How low can the energy of CuSO₄ go?

77 nonrelativistic electrons move in the continuum among 6 fixed point nuclei: one of charge 29, one of charge 16 and four of charge 8. All Coulomb terms are included. E is the infimum of the ground-state energy, in hartrees, over all positions of the nuclei. Bound it by hand.

Final and intermediate bounds are rounded outwards (lower ones down, upper ones up) unless marked ≈, with the constant K rounded down. Gaps come from the printed bounds.

1. The united atom. Drop every repulsion, and give a nucleus of charge Z the share Z/77 of the kinetic energy. The Hamiltonian becomes an average of bare atoms of charge 77, whose shells fill as 2, 8, 18, 32, 17:
E ≥ −(5929/2)·(2 + 8/4 + 18/9 + 32/16 + 17/25) ≥ −25732.

2. The nearest nucleus. The potential is linear in each nuclear charge, so at worst each is 0 or 29. By Baxter's inequality the whole potential energy is at least −Σ 59/dᵢ, where dᵢ is electron i's distance from the nearest nucleus. The kinetic energy at density ρ is at least K∫ρ^(5/3) (Lieb–Thirring), with K = 2.23 (Frank, Hundertmark, Jex and Nam), and Kρ^(5/3) − Wρ ≥ −cW₊^(5/2) with c = 0.4(0.6/K)^(3/2). Here c ≤ 0.0559. For W = 59/d − 59/0.2, ∫W₊^(5/2) ≤ 6·(5π²/4)·59^(5/2)·√0.2 ≤ 885200, so
E ≥ −0.0559·885200 − 77·59/0.2 ≥ −72198.

3. Teller's theorem. By Lieb and Oxford, Σ 1/rᵢⱼ averages at least the Hartree energy D less 1.68∫ρ^(4/3). Since 1.68ρ^(4/3) ≤ 0.17ρ^(5/3) + 0.84²ρ/0.17, that costs 0.84²·77/0.17 ≤ 319.6 and leaves K = 2.06, with c ≤ 0.0629. What remains is a Thomas–Fermi functional, in which atoms never bind, so each nucleus can be treated alone. The tangent to D at a cloud that screens Z/r to W = Z/(r(1 + ar)²) costs 0.4Z²a, and ∫W^(5/2) = (35π²/32)Z^(5/2)/√a.
Cu, with a = 2.8: 0.4·29²·2.8 + 0.0629·(35π²/32)·29^(5/2)/√2.8 ≤ 2780
S, with a = 2.3: 0.4·16²·2.3 + 0.0629·(35π²/32)·16^(5/2)/√2.3 ≤ 694.0
O, with a = 1.8: 0.4·8²·1.8 + 0.0629·(35π²/32)·8^(5/2)/√1.8 ≤ 137.7
So E ≥ −2780 − 694.0 − 4·137.7 − 319.6 ≥ −4345.

4. Separate atoms as the trial state. For this bound, take the fillings 1s² 2p⁶ 2s² 3d¹⁰ 3s² 3p⁶ 4s¹, 1s² 2p⁶ 2s² 3d⁶ and 1s² 2p⁶, which needn't be the atom's own. Average over determinants and drop exchange. By Newton's theorem each pair repels by at most ⟨1/r⟩ of its later member, so each subshell sees a point charge Z* and can be hydrogenic. Within a nodeless one there is a further factor 1 − C(4n, 2n)/16ⁿ, at most 5/8 for 1s, 0.73 for 2p and 0.78 for 3d. Some combination of hydrogenic 1s, 2s, 3s and 4s is orthogonal to the 1s, 2s and 3s already chosen, and serves as 4s with energy at most −Z*²/32; likewise for 2s, 3s and 3p.
Cu 1s²: Z* = 29 − 5/16 = 28.6875, energy −2·28.6875²/2 ≤ −822
Cu 2p⁶: Z* = 29 − 2 − 2.5·0.73 = 25.175, energy −6·25.175²/8 ≤ −475
Cu 2s²: Z* = 29 − 8 − 0.5 = 20.5, energy −2·20.5²/8 ≤ −105
Cu 3d¹⁰: Z* = 29 − 10 − 4.5·0.78 = 15.49, energy −10·15.49²/18 ≤ −133
Cu 3s²: Z* = 29 − 20 − 0.5 = 8.5, energy −2·8.5²/18 ≤ −8.0
Cu 3p⁶: Z* = 29 − 22 − 2.5 = 4.5, energy −6·4.5²/18 ≤ −6.7
Cu 4s¹: Z* = 29 − 28 = 1, energy −1²/32 ≤ −0.031
S 1s²: Z* = 16 − 5/16 = 15.6875, energy −2·15.6875²/2 ≤ −246.0
S 2p⁶: Z* = 16 − 2 − 2.5·0.73 = 12.175, energy −6·12.175²/8 ≤ −111.1
S 2s²: Z* = 16 − 8 − 0.5 = 7.5, energy −2·7.5²/8 ≤ −14.0
S 3d⁶: Z* = 16 − 10 − 2.5·0.78 = 4.05, energy −6·4.05²/18 ≤ −5.4
O 1s²: Z* = 8 − 5/16 = 7.6875, energy −2·7.6875²/2 ≤ −59.09
O 2p⁶: Z* = 8 − 2 − 2.5·0.73 = 4.175, energy −6·4.175²/8 ≤ −13.07
Adding the atoms, E ≤ −1549.731 − 376.5 − 4·72.16 ≤ −2214.

Result: −4345 ≤ E ≤ −2214. Relative to the trial state's total binding, 2214, the gaps are 1062% (united atom), 3161% (Baxter and Lieb–Thirring) and 96.3% (Teller). Step 1 isn't extensive: for 3 copies of CuSO₄ the united atom gives −(53361/2)·(2 + 8/4 + 18/9 + 32/16 + 50/25 + 72/36 + 49/49) ≈ −346800, below step 2's −216594.